The three lowest ¹P° levels of He, with the repulsion screened at κ = 0.15

Two electrons move in continuous space around a fixed nucleus of charge 2. In atomic units,
H = p₁²/2 + p₂²/2 − 2/r₁ − 2/r₂ + exp(−0.15r₁₂)/r₁₂.
The ¹P° sector has L = 1, odd parity and symmetry in the positions of 1 and 2. Its continuum starts at E∞ = −2, the 1s energy of He⁺. Enclose its lowest levels E₁ ≤ E₂ ≤ E₃, relative to the binding energies Bₖ = E∞ − Eₖ, taking the bound on E₄ from a homotopy.

Bounds and the final ranges are rounded outwards (lower ends down, upper ends up), but Ritz values along the path to the nearest. Gaps, shortfalls and margins come from the printed numbers, unless stated otherwise.

The start. Dropping exp(−0.15r₁₂)/r₁₂ leaves the hydrogenic H(0), whose lowest ¹P° levels are at least −2.50000 (1s2p), −2.22223 (1s3p), −2.12500 (1s4p), −2.08000 (1s5p), −2.05556 (1s6p), −2.04082 (1s7p), −2.03125 (1s8p), −2.02470 (1s9p), −2.02000 (1s10p) and −2.01653 (1s11p).

The homotopy. H(t) = H(0) + t × exp(−0.15r₁₂)/r₁₂ increases with t, so a lower bound on a level holds for all later t. Each step picks a t at which level j is still under the known bound ρ on level j + 1, and bounds level j by Temple's inequality, Eⱼ ≥ ⟨H⟩ − σ²/(ρ − ⟨H⟩), for a function of 170 terms with variance σ². It starts from H(0)'s level 7 less a small allowance, and rounds each bound down:
t | known | ⟨H(t)⟩ | σ² | new
1 | E₇ ≥ −2.03126 | −2.033275 | 2.38e-7 | E₆ ≥ −2.0334
1 | E₆ ≥ −2.0334 | −2.043330 | 3.82e-6 | E₅ ≥ −2.04372
1 | E₅ ≥ −2.04372 | −2.056580 | 3.98e-5 | E₄ ≥ −2.05968
So the index falls from 7 to 4, and that level's Ritz value at t = 1 is −2.05966.

The lowest Ritz values along the path, in the homotopy's space of 170 terms:
t | E₁ | E₂ | E₃ | E₄ | E₅
0 | −2.50000 | −2.22222 | −2.12500 | −2.08000 | −2.05556
0.25 | −2.41018 | −2.19290 | −2.11288 | −2.07405 | −2.05221
0.5 | −2.33683 | −2.16851 | −2.10242 | −2.06870 | −2.04912
0.75 | −2.27806 | −2.14841 | −2.09342 | −2.06392 | −2.04628
1 | −2.23192 | −2.13193 | −2.08566 | −2.05966 | −2.04369

Temple and Lehmann. Take the bound on E₄ as ρ = −2.05968. No level lies between E₃ and ρ, so (H − E₃)(H + 2.05968) ≥ 0. Any ψ with ⟨H⟩ < −2.05968 and variance σ² then gives E₃ ≥ ⟨H⟩ − σ²/(−2.05968 − ⟨H⟩). Temple's bound uses the third Rayleigh–Ritz function, and Lehmann's the function that maximizes the right-hand side, among
ψ = [w₂P(Ω) + w₁P(Ω − 2)] exp(−2r₁ − 0.33r₂) + w₂P(Ω − 2) exp(−3r₁ − 3r₂) + (1 ↔ 2),
where wⱼ = xⱼ + iyⱼ, and each P(n) is any polynomial of degree n in r₁, r₂, r₁₂ (absent for n < 0). The table gives the Ritz upper bound, that function's variance, the two lower bounds, and the gap from Lehmann to Ritz.
Ω | terms | Ritz | σ² | Temple | Lehmann | gap/B₃ | seconds
1 | 4 | −0.130 | 1.42 | – | – | – | 0.01
2 | 12 | −2.0838 | 0.00564 | −2.32 | −2.120 | 0.42 | 0.03
3 | 28 | −2.0844 | 0.00350 | −2.23 | −2.0915 | 0.083 | 0.06
4 | 55 | −2.08547 | 8.07e-4 | −2.117 | −2.08588 | 0.0048 | 0.1
5 | 96 | −2.08564 | 1.51e-4 | −2.0915 | −2.08582 | 0.0021 | 0.4
6 | 154 | −2.085655 | 3.06e-5 | −2.0869 | −2.085701 | 5.4e-4 | 0.9
Up to Ω = 1 the Ritz value exceeds −2.05968, so no lower bound is given. Interval arithmetic certifies −2.085701 ≤ E₃ ≤ −2.085655, and the upper bound gives the scale B₃ ≈ 0.08566.

A certificate of 10 terms:
ψ = (1 + 0.58r₂ + 0.094r₁₂ − 0.24r₂² − 0.02r₂r₁₂ + 0.016r₂³ + 0.00031r₁₂³) w₂ exp(−2r₁ − 0.33r₂) + (−0.065r₂ + 0.067r₁₂) w₁ exp(−2r₁ − 0.33r₂) + (2.3r₁₂) w₂ exp(−3r₁ − 3r₂) + (1 ↔ 2)
has ⟨H⟩ ≈ −2.08074 and σ² ≈ 2.561e-4. Subtracting 2.561e-4/0.02106 gives E₃ ≥ −2.0930, which is 0.086 B₃ short of the upper bound. Refitting without each term in turn, with unrounded coefficients, multiplies the shortfall by 1.1, 1.2, 1.1, 2.5, 1.1, 5.0, 1.1, 1.1, 1.1, 1.1.

Where the slack in E₃ is. By quadrature, each range of the larger distance holds these shares of the Ritz function's probability and variance:
max(r₁, r₂) | probability at Ω = 5 | σ² at Ω = 2 | σ² at Ω = 5
below 0.2 | < 0.1% | 0.6% | 5.4%
0.2 to 2 | 1.6% | 89.1% | 68.9%
2 to 20 | 71.1% | 10.1% | 22.0%
20 to 40 | 27.3% | 0.2% | 3.4%
above 40 | < 0.1% | < 0.1% | 0.3%

Level 2. The lower bound on E₃, rounded down, now serves as ρ = −2.0858, with
ψ = [w₂P(Ω) + w₁P(Ω − 2)] exp(−2r₁ − 0.73r₂) + w₂P(Ω − 2) exp(−3r₁ − 3r₂) + (1 ↔ 2).
Ω | terms | Ritz | σ² | Temple | Lehmann | gap/B₂ | seconds
1 | 4 | −1.96 | 0.169 | – | – | – | 0.01
2 | 12 | −2.1089 | 0.0265 | −3.3 | −2.24 | 0.99 | 0.03
3 | 28 | −2.1284 | 0.00675 | −2.29 | −2.144 | 0.12 | 0.06
4 | 55 | −2.1315 | 0.00116 | −2.157 | −2.1327 | 0.0091 | 0.1
5 | 96 | −2.131897 | 1.43e-4 | −2.1350 | −2.131987 | 6.8e-4 | 0.5
6 | 154 | −2.1319282 | 1.12e-5 | −2.13218 | −2.1319337 | 4.2e-5 | 1
Up to Ω = 1 the Ritz value exceeds −2.0858, so no lower bound is given. So −2.1319337 ≤ E₂ ≤ −2.1319282, and the upper bound gives the scale B₂ ≈ 0.1319.

A certificate of 9 terms:
ψ = (1 + 0.16r₁₂ + 0.18r₂² − 0.18r₁r₂ + 0.18r₁r₁₂ − 0.017r₁₂² − 0.05r₂³ + 0.036r₁r₂² − 0.035r₁r₂r₁₂) w₂ exp(−2r₁ − 0.73r₂) + (1 ↔ 2)
has ⟨H⟩ ≈ −2.1255 and σ² ≈ 0.00166. Subtracting 0.00166/0.0397 gives E₂ ≥ −2.168, which is 0.27 B₂ short of the upper bound. Refitted without each term in turn, the shortfall grows by factors of 2.3, 1.5, 2.6, 1.7, 1.7, 1.3, 3.3, 1.4, 1.4.

What mattered for E₂. With the space at Ω = 5 restricted in one way at a time, the unrounded bounds lie this far from the unrounded Ritz value at Ω = 6, in units of B₂:
restriction | terms | Ritz above | Lehmann below
full space | 96 | 2.4e-4 | 4.4e-4
without exp(−3r₁ − 3r₂) | 76 | 5.7e-4 | 0.0036
no r₁₂ in P | 41 | 0.0051 | 0.12
even powers of r₁₂ in P | 60 | 0.0010 | 0.097
P linear in r₁₂ | 68 | 3.0e-4 | 0.020
P quadratic in r₁₂ | 84 | 2.4e-4 | 0.0014
only the factor w₂ | 76 | 2.7e-4 | 5.7e-4

Level 1. The lower bound on E₂, rounded down, now serves as ρ = −2.132, with
ψ = [w₂P(Ω) + w₁P(Ω − 2)] exp(−2r₁ − 1.1r₂) + w₂P(Ω − 2) exp(−3r₁ − 3r₂) + (1 ↔ 2).
Ω | terms | Ritz | σ² | Temple | Lehmann | gap/B₁ | seconds
0 | 1 | −2.04 | 0.256 | – | – | – | 0.01
1 | 4 | −2.199 | 0.0359 | −2.74 | −2.55 | 1.5 | 0.01
2 | 12 | −2.226 | 0.0115 | −2.35 | −2.242 | 0.069 | 0.04
3 | 28 | −2.2312 | 0.00253 | −2.257 | −2.2329 | 0.0073 | 0.09
4 | 55 | −2.23185 | 3.55e-4 | −2.2355 | −2.23201 | 6.9e-4 | 0.2
5 | 96 | −2.231914 | 3.67e-5 | −2.23229 | −2.231927 | 5.6e-5 | 0.6
6 | 154 | −2.23191873 | 2.89e-6 | −2.231948 | −2.23191963 | 3.9e-6 | 2
Up to Ω = 0 the Ritz value exceeds −2.132, so no lower bound is given. At Ω = 2, by the unrounded values, Lehmann gives up about 0.0039 in ⟨H⟩ to cut σ² from 0.0115 to 0.00172. So −2.23191963 ≤ E₁ ≤ −2.23191873, and the upper bound gives the scale B₁ ≈ 0.2319.

A certificate of 8 terms:
ψ = (r₂ + 0.32r₁₂ − 0.21r₁r₂ + 0.2r₁r₁₂ − 0.045r₁₂² + 0.09r₂³) w₂ exp(−2r₁ − 1.1r₂) + (0.65 − 0.31r₂) w₁ exp(−2r₁ − 1.1r₂) + (1 ↔ 2)
has ⟨H⟩ ≈ −2.2287 and σ² ≈ 0.00176. Subtracting 0.00176/0.0967 gives E₁ ≥ −2.247, which is 0.065 B₁ short of the upper bound. Refitted without each term in turn, the shortfall grows by factors of 5.5, 2.1, 2.1, 2.0, 1.5, 11, 3.7, 2.6.

Uncertified moments of three trial functions for E₁, where a cusp is the mean logarithmic slope of ψ at contact:
function | Ritz, Ω = 2 | Lehmann, Ω = 2 | Ritz, Ω = 6
⟨r₁⟩ = ⟨r₂⟩ | 2.379 | 2.208 | 2.633
⟨r₁₂⟩ | 4.082 | 3.747 | 4.587
⟨1/r₁₂⟩ | 0.2951 | 0.3231 | 0.2717
cusp in r₁ (Kato's value: −2) | −2.013 | −1.999 | −2.000

What the starting level buys:
start at t = 0 | steps in t | E₄ ≥ | margin over E₃'s upper bound, in B₃
E₄ ≥ −2.08 | none | −2.08 | 0.066
E₅ ≥ −2.05556 | 1 | −2.0598 | 0.30
E₆ ≥ −2.04082 | 1, 1 | −2.05969 | 0.30
E₇ ≥ −2.03126 | 1, 1, 1 | −2.05968 | 0.30
E₈ ≥ −2.0247 | 1, 1, 1, 1 | −2.05968 | 0.30
E₉ ≥ −2.02 | 1, 1, 1, 1, 1 | −2.05968 | 0.30
E₁₀ ≥ −2.01653 | 1, 1, 1, 1, 1, 1 | −2.05968 | 0.30

What follows. One unit of energy is about 27.211 eV, and the approximate values come from the lower ends. The last 2 columns show how far each lower bound falls short of the best upper one, divided by that level's scale.
k | Bₖ | ≈ Bₖ in eV | H(0) | Lehmann
1 | 0.23191873 to 0.23191963 | 6.31 | 1.2 | 3.9e-6
2 | 0.1319282 to 0.1319337 | 3.59 | 0.68 | 4.2e-5
3 | 0.085655 to 0.085701 | 2.33 | 0.46 | 5.4e-4
The fourth ¹P° level is bound by at most 0.060.